An electron in a layer with a magnetic field: Temple and Lehmann bounds

In effective atomic units, H = −½ d²/dz² + 0.03125(z − 1)² acts in the 1D continuum region 0 < z < 4, with ψ = 0 on both walls. A magnetic field B = 0.25 lies in the plane of the walls, and the momentum along them centres its parabola at z = 1. Enclose E, the lowest level.

Bounds, including intermediate ones, are rounded outwards (lower ones down, upper ones up). Gaps and percentages come from the printed numbers.

If E < ρ ≤ E₂, the second level, then (H − E)(H − ρ) ≥ 0. That gives Temple's E ≥ ⟨H⟩ − variance/(ρ − ⟨H⟩) whenever ⟨H⟩ < ρ. Since 0.03125 − 0.0625z + 0.03125z² ≥ 0, and the second level without it is at least 1.233, E₂ ≥ 1.233. Rounding down, take ρ = 1.23.

Put z = 4x and write ψ = f(x). On 0 < x < 1,
  Hf = [−f″ + (1 − 8x + 16x²)f]/32.
The measure is dx, and f needs f(0) = 0 and f(1) = 0. The first three basis functions are
  f₁ = x − x²,  Hf₁ = 1/16 + (1/32)x − (9/32)x² + (3/4)x³ − ½x⁴
  f₂ = x² − x³,  Hf₂ = −1/16 + (3/16)x + (1/32)x² − (9/32)x³ + (3/4)x⁴ − ½x⁵
  f₃ = x³ − x⁴,  Hf₃ = −(3/16)x + (3/8)x² + (1/32)x³ − (9/32)x⁴ + (3/4)x⁵ − ½x⁶
i, j | ⟨fᵢ, fⱼ⟩ | ⟨fᵢ, Hfⱼ⟩ | ⟨Hfᵢ, Hfⱼ⟩
1, 1 | 1/30 | 27/2240 | 677/129024
1, 2 | 1/60 | 17/2688 | 457/143360
2, 2 | 1/105 | 5/1008 | 859/168960
1, 3 | 1/105 | 79/20160 | 597/197120
2, 3 | 1/168 | 299/80640 | 140813/28385280
3, 3 | 1/252 | 461/147840 | 69637/12300288

Alone, f₁ has ⟨H⟩ = 81/224 ≈ 0.3616 and variance 0.02665. Subtracting 0.02665/0.8684 ≈ 0.0307 gives E ≥ 0.3309.
The 2×2 secular equation 21504ε² − 37568ε + 10725 = 0 has roots 0.35944 and 1.3876 (rounded up), so E ≤ 0.35944. Lehmann's vector, which maximizes the Temple bound, is near
  f = 6f₁ − f₂ = 6x − 7x² + x³,
  Hf = 7/16 − (55/32)x² + (153/32)x³ − (15/4)x⁴ + ½x⁵,
with ⟨H⟩ = 3659/10176 ≈ 0.35957 and variance 0.02496. Subtracting 0.02496/0.8704 ≈ 0.02868 gives E ≥ 0.3308.
The 3×3 secular equation ε³ − 5.01610ε² + 6.19031ε − 1.60701 ≈ 0 has roots 0.35396, 1.3857 and 3.2765 (rounded up), so E ≤ 0.35396. Lehmann's vector is near
  f = 4f₁ + 5f₂ − 5f₃ = 4x + x² − 10x³ + 5x⁴,
  Hf = −1/16 + 2x − (91/32)x² + (23/16)x³ + (101/32)x⁴ − (25/4)x⁵ + (5/2)x⁶,
with ⟨H⟩ = 67783/190432 ≈ 0.355943 and variance 0.002469. Subtracting 0.002469/0.8741 ≈ 0.002825 gives E ≥ 0.35311.

More polynomials close the gap, which is given relative to Δ = E₂ − E ≈ 0.947:
functions | Ritz upper | Temple with Ritz's vector | Lehmann lower | gap/Δ | seconds
1 | 0.362 | 0.330 | 0.330 | 0.034 | 0.002
2 | 0.360 | 0.330 | 0.331 | 0.031 | 0.002
3 | 0.35396 | 0.35140 | 0.35322 | 7.8e-4 | 0.003
4 | 0.35379 | 0.35303 | 0.35344 | 3.7e-4 | 0.006
6 | 0.3537549 | 0.3537519 | 0.3537536 | 1.4e-6 | 0.008
8 | 0.3537547973 | 0.3537547910 | 0.3537547950 | 2.4e-9 | 0.01

The lower bound that each floor gives, with three functions (the last is min Hψ/ψ for a polynomial with one node):
floor | ρ | Lehmann
potential's minimum | 1.233 | 0.353229
local energy | 1.3 | 0.353393
At ρ = 1.23, raising the lower bound from 0.35322 to 0.3537547950 closes 72% of the 3-function gap.

Local-energy bounds on the same level with ∂ψ/∂z = −σψ at z = 4:
σ | lower | upper
0 | 0.19042 | 0.19043
0.2 | 0.22067 | 0.22068
2 | 0.30776 | 0.30777
∞ (ψ = 0) | 0.35375 | 0.35376